Sums of squares for a spin-½ chain of period two with XXZ, ZZ and ZX terms

Each cell n ∈ ℤ has two spins ½, with Pauli matrices (Xₙ, Yₙ, Zₙ) and (X′ₙ, Y′ₙ, Z′ₙ), and

H = Σₙ [XₙX′ₙZₙ₊₁ − Z′ₙZₙ₊₁ + 0.75 ZₙX′ₙ].

Bound the ground-state energy per cell, e, by writing H as a constant plus squares.

Bounds are rounded outwards (lower ones down, upper ones up). Gaps come from the printed numbers, unless stated otherwise.

Term by term, e ≥ −2.75. Anticommuting terms do better: (X₁X′₁Z₂ − Z′₁Z₂ + 0.75Z₁X′₁)² = 2.5625, so e ≥ −√2.5625 ≥ −1.601.

A square A†A has a nonnegative mean, and a Pauli string's lies in [−1, 1]. Write ≃ for equality once summed over translates.
A = 12 − 6Z′₁Z₂ + 9iX₂Y′₂ − 6iY₂Z′₂ + 5X₁X′₁Z₂ + 11X₂X′₂Z₃ has A†A = 443 − 144Z′₁Z₂ + 108Z₂X′₂ − 198Z′₂Z₃ + 120X₁X′₁Z₂ + 72Z′₁X₂Z′₂ + 108Z′₁Y₂Y′₂ + 264X₂X′₂Z₃ − 60X₁X′₁X₂Z′₂ − 90X₁X′₁Y₂Y′₂ ≃ 443 + 108Z₁X′₁ − 342Z′₁Z₂ + 384X₁X′₁Z₂ + 72Z′₁X₂Z′₂ + 108Z′₁Y₂Y′₂ − 60X₁X′₁X₂Z′₂ − 90X₁X′₁Y₂Y′₂.
B = 6Y₁ − 11iZ′₁ + 11iZ₂ + 9iX₁X′₁ + 7Z₁Y′₁ + 2iX₂Z′₂ + 3iY₂Y′₂ has B†B = 421 + 262Z₁X′₁ − 242Z′₁Z₂ + 12Z₂X′₂ + 198X₁X′₁Z₂ − 44Z′₁X₂Z′₂ − 66Z′₁Y₂Y′₂ + 36X₁X′₁X₂Z′₂ + 54X₁X′₁Y₂Y′₂ ≃ 421 + 274Z₁X′₁ − 242Z′₁Z₂ + 198X₁X′₁Z₂ − 44Z′₁X₂Z′₂ − 66Z′₁Y₂Y′₂ + 36X₁X′₁X₂Z′₂ + 54X₁X′₁Y₂Y′₂.
The summand of H is then ≃ 0.00135 A†A + 0.00221 B†B − 1.52846 − 0.00134 Z₁X′₁ − 0.00348 Z′₁Z₂ + 0.04402 X₁X′₁Z₂ + 0.00004 Z′₁X₂Z′₂ + 0.00006 Z′₁Y₂Y′₂ + 0.00144 X₁X′₁X₂Z′₂ + 0.00216 X₁X′₁Y₂Y′₂, so e ≥ −1.581, after subtracting the sizes of the leftover strings.

Matrix-product states of bond dimension χ give e ≤ −1.4799 (χ = 2) and −1.4804 (χ = 4 to 32). From its unrounded means, the best has ⟨A†A⟩ = 32 and ⟨B†B⟩ = 11. With their weights these contribute 0.043 + 0.024 = 0.067 to its excess of about 0.101 over −1.581, and the leftover strings the rest. The best product state found has −1.3969, which puts the correlation energy at about 0.0835. Gaps to −1.4804 below are fractions of that.

A semidefinite program finds the best squares built from all strings, of limited length, in a window of sites (ordered 1, 1′, 2, …), with leftover terms of H bounded by their size:

most factors | most sites spanned | window | strings | e ≥ | gap | time
1 | 1 | 4 | 13 | −2.75 | 15× | 0.01 s
1 | 1 | 12 | 37 | −2.75 | 15× | 0.01 s
2 | 2 | 4 | 40 | −1.601 | 144% | 0.02 s
2 | 2 | 10 | 112 | −1.587 | 128% | 0.03 s
2 | 3 | 6 | 100 | −1.574 | 112% | 0.02 s
3 | 3 | 4 | 112 | −1.601 | 144% | 0.02 s
3 | 3 | 6 | 208 | −1.494 | 16% | 0.05 s
2 | 3 | 10 | 184 | −1.569 | 106% | 0.03 s
3 | 3 | 8 | 304 | −1.494 | 16% | 0.07 s
3 | 3 | 12 | 496 | −1.494 | 16% | 0.1 s
3 | 4 | 6 | 397 | −1.4859 | 6.6% | 0.1 s
4 | 4 | 6 | 640 | −1.4857 | 6.3% | 0.3 s
4 | 4 | 8 | 1024 | −1.4827 | 2.8% | 1 s

So −1.4827 ≤ e ≤ −1.4804. The lower bound comes from the row (4, 4, 8), by a separate certificate that is not printed. The row (4, 4, 8) falls from −1.4827 to −1.4828 when the squares may not use ZₙX′ₙZₙ₊₁ anywhere, −1.4828 without ZₙY′ₙ and −1.4828 without Zₙ. Dropping the identity, Z′ₙZₙ₊₁, XₙX′ₙZₙ₊₁, Z′ₙ or XₙX′ₙ alone widens its unrounded gap by under 2%. Other strings, which it uses no more than these, were not tested.

uncertified mean | best row's optimum | trial state
XₙX′ₙZₙ₊₁ | −0.408 | −0.401
Z′ₙZₙ₊₁ | 0.634 | 0.635
ZₙX′ₙ | −0.588 | −0.593
Z′ₙXₙ₊₁Z′ₙ₊₁ | −0.208 | −0.002
Z′ₙYₙ₊₁Y′ₙ₊₁ | 0.312 | 0.162
XₙX′ₙXₙ₊₁Z′ₙ₊₁ | −0.208 | −0.002
XₙX′ₙYₙ₊₁Y′ₙ₊₁ | 0.086 | −0.072